Two electrons on a ring with two barriers

Two electrons (ħ = m = 1) move in the continuum on a ring of circumference 10, with −5 ≤ x ≤ 5, in the potential v(x) = 2χ[−3, −2] + 2χ[2, 3], where χ is 1 on its interval and 0 elsewhere. They have the softened Coulomb repulsion w(r) = 1/√(r² + 0.0625) along the chord r = (10/π)|sin(πΔx/10)|. E is the lowest singlet without flux. What does a flux Φ of half a quantum do?

Bounds, including those on w and one-electron levels, are rounded outwards (lower ones down, upper ones up). Tabulated gaps come from the printed numbers.

The lowest one-electron levels are:
Φ | orbital | free wavenumber | energy to first order in v | certified at least
0 | 1 | 0 | 0 + 0.400 | 0.173
0 | 2, 3 | ±(1/5)π | 0.197 + 0.400 ± 0.374 | 0.217, 0.675
0 | 4, 5 | ±(2/5)π | 0.790 + 0.400 ± 0.303 | 0.866, 1.463
½ | 1, 2 | ±(1/10)π | 0.049 + 0.400 ± 0 | 0.193, 0.193
Dropping w gives E ≥ 2 × 0.173 = 0.346, and w ≥ w(10/π) ≥ 0.313 raises that to 0.659.

A preliminary trial state gives E ≤ 0.74. Bazley's inequality w ≥ P[P(w + c)⁻¹P]⁻¹P − c holds for any projection P and shift c > 0. If P keeps the orbital products with energy under the cutoff 0.74 + c, all others stay at or above 0.74, and a finite matrix gives the bound. For the orbitals (1,1) alone, ⟨w⟩ ≈ 0.886 would become 1/1.605 − 0.1 ≈ 0.523 at c = 0.1. The cutoff 0.84 keeps (1,1), (1,2) and (2,2), where 1/(w + 0.1) ≈ [[1.605, 0, −0.666], [0, 0.930, 0], [−0.666, 0, 1.583]]. From unrounded entries and orbital energies, H becomes [[1.001, 0, 0.317], [0, 1.367, 0], [0.317, 0, 1.100]], which gives 0.729. The best trial state's main configurations in the first eight orbitals have these uncertified weights.
orbitals | energy | in that matrix's lowest state | in the best trial state
(1,1) | 2 × 0.173 = 0.346 | 0.5768 | 0.5687
(2,2) | 2 × 0.217 = 0.434 | 0.4232 | 0.4285
(3,3) | 2 × 0.675 = 1.350 | left out | 0.0022
(1,5) | 0.173 + 1.463 = 1.636 | left out | 0.0005
all others | – | under 0.0005 | 0.0001

Rayleigh–Ritz gives upper bounds, and gaps are relative to w's effect, 0.387.
c | cutoff | states | lower | upper | gap | time
0.1 | 0.84 | 3 | 0.7294 | 0.7374 | 2.1% | 50 ms
0.7 | 1.44 | 8 | 0.7324 | 0.7339 | 0.39% | 50 ms
3 | 3.74 | 26 | 0.732746 | 0.732845 | 0.026% | 50 ms
10 | 10.74 | 83 | 0.732769 | 0.732803 | 0.0088% | 70 ms
30 | 30.74 | 250 | 0.732771 | 0.732799 | 0.0072% | 0.15 s
So 0.732771 ≤ E ≤ 0.732799. Even without w, the enclosures of the orbital energies would leave a gap of 3.6×10⁻⁵. The trial state has ⟨w⟩ ≈ 0.345 and largest natural occupations 1.138, 0.857, 0.004, under 0.001.

The same method encloses the other states.
state | bound without w | main orbitals and weight | lower | upper | minus E
lowest triplet at Φ = 0 | 0.390 | (1,2), over 99% | 0.736304 | 0.736330 | [0.003505, 0.003559]
lowest singlet at Φ = ½ | 0.386 | degenerate | 0.735840 | 0.735865 | [0.003041, 0.003094]
lowest triplet at Φ = ½ | 0.386 | degenerate | 0.733478 | 0.733504 | [0.000679, 0.000733]
The flux raises the ground state by between 0.000679 and 0.000733. The ground state is a singlet at Φ = 0 and a triplet at Φ = ½.

Other repulsions give:
w | ground state at Φ = 0 | at Φ = ½ | shift
0.1/√(r² + 0.0625) | singlet [0.40842, 0.40847] | triplet [0.42175, 0.42178] | [0.01328, 0.01336]
0.25/√(r² + 0.0625) | singlet [0.46871, 0.46875] | triplet [0.47405, 0.47409] | [0.00530, 0.00538]
0.5/√(r² + 0.0625) | singlet [0.55868, 0.55872] | triplet [0.56088, 0.56092] | [0.00216, 0.00224]
1.5/√(r² + 0.0625) | singlet [0.90466, 0.90469] | triplet [0.90496, 0.90499] | [0.00027, 0.00033]